A Delsarte–Yudin test of the axes through an eigenspace embedding of the block graph of a Steiner system S(2, 3, 27) as a ground state of 1/r² on ℝP²⁵

N = 117 undirected axes in ℝ²⁶ act as classical particles. Two at an angle θ have the distance r = sin θ. The energy E sums 1/r² over all 6786 pairs, and E₀ is its minimum. The candidate is the axes through the vertices of the block graph of a Steiner system S(2, 3, 27), which is distance-regular with intersection array {36, 20; 1, 9}, projected on the eigenspace 9 of its adjacency matrix and normalized.

Bounds are rounded outwards (lower ones down, upper ones up). Unlike other decimals, differences from a bound (also as percentages) use its printed value.

A vertex has 36, 80 others at graph distances 1, 2. The eigenvalue equation for the inner products t_i at distance i reads 36t₁ = 9, 1 + 15t₁ + 20t₂ = 9t₁, so they are 1/4, −1/8. Their squares sum to 9/2 over all vertices, which confirms the dimension 117/(9/2) = 26. For axes these inner products are squared.

With t = cos²θ, a pair has f(t) = 1/(1 − t). The zonal polynomials of ℝP²⁵ are P₁ = (26t − 1)/25, P₂ = (280t² − 56t + 1)/225, P₃ = (2176t³ − 960t² + 90t − 1)/1305, … Decimals are calculated from unrounded values, and then rounded.
t | partners n | f | P₁ | P₂ | P₃
1/64 | 80 | 64/63 | −19/800 | 11/12800 | 41/296960
1/16 | 36 | 16/15 | 1/40 | −1/160 | 1/928
So E/N = ½ Σ n f = 18848/315. The candidate's structure factors S_k = 1 + Σ n P_k are S₁ = 0, S₂ = 27/32, S₃ = 3897/3712, so it's a 1-design. Any configuration's S_k are sums of squares, and for h = Σ c_k P_k,
2E/N = 117c₀ − h(1) + Σ n (f − h) + Σ_(k≥1) c_k S_k.
A bound needs h ≤ f and c₁, c₂, … ≥ 0.

Interpolating f at its own 1/64, 1/64, 1/16, 1/16 gives Newton coefficients 64/63, 4096/3969, 65536/59535, 1.174184, and h = 628064/601965 + (44416/36855) P₁ + (954368/787185) P₂ + (237568/337365) P₃. It proves E₀/N ≥ 58.9538, and misses the candidate by (c₂S₂ + c₃S₃)/2 ≈ 0.881.

With S₁ = 0 the 116 partners have the mean t = 7/232, so Jensen's inequality suggests a tangent nearby. At t = 1/30, f = 30/29 and f′ = 900/841, so the tangent is h = 11370/10933 + (11250/10933) P₁. The slack f − h = (900/841)(t − 1/30)²/(1 − t) is nonnegative on [0, 1). Hence E₀/N ≥ (117c₀ − h(1))/2 = (117 × 11370/10933 − 60/29)/2, and
59.8038 ≤ E₀/N ≤ 59.8350.

These bounds differ by 0.0312, which is 4.5% of the 0.687 saved over random positions. Of the slack, 43.8% comes from t = 1/64 and 56.2% from t = 1/16. The candidate is not a ground state: numerical descent reaches a verified E/N ≤ 59.8165, which is below the candidate's E/N by 0.0184, or 59% of the gap. So 59.8038 ≤ E₀/N ≤ 59.8165.